Classical spins with Dzyaloshinskii–Moriya and compass terms on the bcc lattice, with J₁, D₁, K₂ and J₃

The infinite bcc lattice consists of the integer points (x, y, z) with all three coordinates even or all odd, with metric R² = x² + y² + z². Each site has a classical unit vector S in three dimensions, and each pair of class 1 has the energy J₁ S·S′ + D₁ n·(S×S′), each pair of class 2 has the energy K₂(n·S)(n·S′) and each pair of class 3 has the energy J₃ S·S′. For the separation (x, y, z) from S to S′, n is the shortest integer vector along it.

class | R² | example | pairs per site
1 | 3 | (0,0,0) to (1,1,1) | 4
2 | 4 | (0,0,0) to (2,0,0) | 3
3 | 8 | (0,0,0) to (2,2,0) | 6

Bound the ground-state energy per site, E₀, for (J₁, D₁, K₂, J₃) = (−6, −2, 2, −1), (−6, 3, −1, −2), (5, −4, 2, 1) and (6, 3, 2, 1).

Decimal bounds are rounded outwards (lower ones down, upper ones up). Gaps come from the printed bounds.

The Luttinger–Tisza method relaxes |S| = 1 on every site to ⟨|S|²⟩ = 1 on average. The energy is then a quadratic form in Fourier modes, so E₀ ≥ min λ(k), where λ is the lowest eigenvalue of Λ = ½ Σ M e^(ik·r), summed over the separations r, with M the matrix of a bond S·MS′. Here k·r = ux + vy + wz. The nonzero upper entries are
Λ(x,x) = 4J₁ cos u cos v cos w + K₂ cos 2u + 2J₃(cos 2u cos 2v + cos 2u cos 2w + cos 2v cos 2w)
Λ(x,y) = 4D₁ i cos u cos v sin w
Λ(x,z) = −4D₁ i cos u sin v cos w
Λ(y,y) = 4J₁ cos u cos v cos w + K₂ cos 2v + 2J₃(cos 2u cos 2v + cos 2u cos 2w + cos 2v cos 2w)
Λ(y,z) = 4D₁ i sin u cos v cos w
Λ(z,z) = 4J₁ cos u cos v cos w + K₂ cos 2w + 2J₃(cos 2u cos 2v + cos 2u cos 2w + cos 2v cos 2w)

Symmetric points of the zone, with some exact eigenvalues, are:
k₁ = (0°, 0°, 0°): 4J₁ + K₂ + 6J₃ (×3)
k₂ = (180°, 0°, 0°): K₂ + 6J₃ − 4J₁ (×3)
k₃ = (90°, 90°, 0°): −K₂ − 2J₃ (×2), K₂ − 2J₃
k₄ = (90°, 90°, 90°): 6J₃ − K₂ (×3)

For (−6, −2, 2, −1), the largest singular value of M is √48 in class 1, 2 in class 2 and 1 in class 3, so term by term E₀ ≥ −4·√48 − 3·2 − 6·1 ≥ −39.72.
In floating point, λ = −28, 20, 0, −8 at the symmetric points. The least found is −28.8393, at k = (6.9°, 6.9°, 6.9°). A grid of N steps along each reciprocal period misses at most B(2π/N)²/8, where B sums bounds on Λ's second derivatives in those phases. With B = 90, the grids N = 8, 64, 8192 (refined only where needed, in interval arithmetic) have the least λ = −28, −28.8282, −28.83928, and so prove E₀ ≥ −35.0, −28.937, −28.8393, in 2 s.
Parallel spins along (−1,0,0) have energies per site, coupling by coupling, of (−24, 0, 2, −6) and E = −28. Coplanar spins at azimuth k·r on the site at r, with k = (6.9°, 6.9°, 6.9°), all at polar angle 90° (as whenever none is given), turning right-handedly about (1,1,1) and averaged over a common phase, have energies (−23.4823, −1.6406, 1.9423, −5.6586) and E ≤ −28.8392. So −28.8393 ≤ E₀ ≤ −28.8392. Relative to the size of the upper bound, the gaps were 38% (terms) and 0.00035% (Luttinger–Tisza, all from the grid and rounding).

For (−6, 3, −1, −2), the largest singular value of M is √63 in class 1, 1 in class 2 and 2 in class 3, so term by term E₀ ≥ −4·√63 − 3·1 − 6·2 ≥ −46.75.
Here λ = −37, 11, 3, −11 at the symmetric points. The least found is −38.2794, at k = (12.2°, 0°, 0°). With B = 123, the grids N = 8, 64, 8192 have the least λ = −37, −38.2710, −38.27937, and so prove E₀ ≥ −46.5, −38.42, −38.2794, in 1 s.
Parallel spins along (0,1,0) have energies (−24, 0, −1, −12) and E = −37. Coplanar spins with k = (0°, 0°, −12.2°), turning right-handedly about (0,0,1) and averaged over a common phase, have energies (−23.45798, −2.53590, −1, −11.28547) and E ≤ −38.2793. So −38.2794 ≤ E₀ ≤ −38.2793. The gaps were 22% (terms) and 0.00026% (Luttinger–Tisza, all from the grid and rounding).

For (5, −4, 2, 1), the largest singular value of M is √73 in class 1, 2 in class 2 and 1 in class 3, so term by term E₀ ≥ −4·√73 − 3·2 − 6·1 ≥ −46.18.
Here λ = 28, −12, −4, 4 at the symmetric points. The least found is −21.9477, at k = (124.4°, 0°, 0°). With B = 108, the grids N = 8, 64, 8192 have the least λ = −21.4558, −21.9457, −21.94765, and so prove E₀ ≥ −29.8, −22.08, −21.9477, in 1 s.
Coplanar spins with periods (2,0,0), (0,2,0), (1,1,3), pointing along [−489,1939,0] at (0,0,0); [1924,−547,0] at (0,0,2); [−205,−199,0] at (1,1,1), have energies (−10.00000, −13.85641, 2, 0.0000001) and E ≤ −21.8564. Coplanar spins with k = (124.4°, 0°, 0°), turning right-handedly about (1,0,0) and averaged over a common phase, have energies (−11.2993, −13.2018, 2, 0.5535) and E ≤ −21.9476. So −21.9477 ≤ E₀ ≤ −21.9476. The gaps were 110% (terms) and 0.00046% (Luttinger–Tisza, all from the grid and rounding).

For (6, 3, 2, 1), the largest singular value of M is √63 in class 1, 2 in class 2 and 1 in class 3, so term by term E₀ ≥ −4·√63 − 3·2 − 6·1 ≥ −43.75.
Here λ = 32, −16, −4, 4 at the symmetric points. The least found is −21.4605, at k = (136.1°, 0°, 0°). With B = 102, the grids N = 8, 64, 8192 have the least λ = −21.4558, −21.4558, −21.4605, and so prove E₀ ≥ −29.4, −21.58, −21.4606, in 4 s.
Coplanar spins, optimized in the 8-site cell with periods (2,0,0), (0,2,0), (0,0,8) (directions not listed), have energies (−16.97056, −8.48528, 2, 2) and E ≤ −21.4558. Coplanar spins with k = (180°, 0°, 43.9°), turning right-handedly about (0,0,1) and averaged over a common phase, have energies (−17.2932, −8.3208, 2, 2.1536) and E ≤ −21.4604. So −21.4606 ≤ E₀ ≤ −21.4604. The gaps were 104% (terms) and 0.00093% (Luttinger–Tisza, all from the grid and rounding).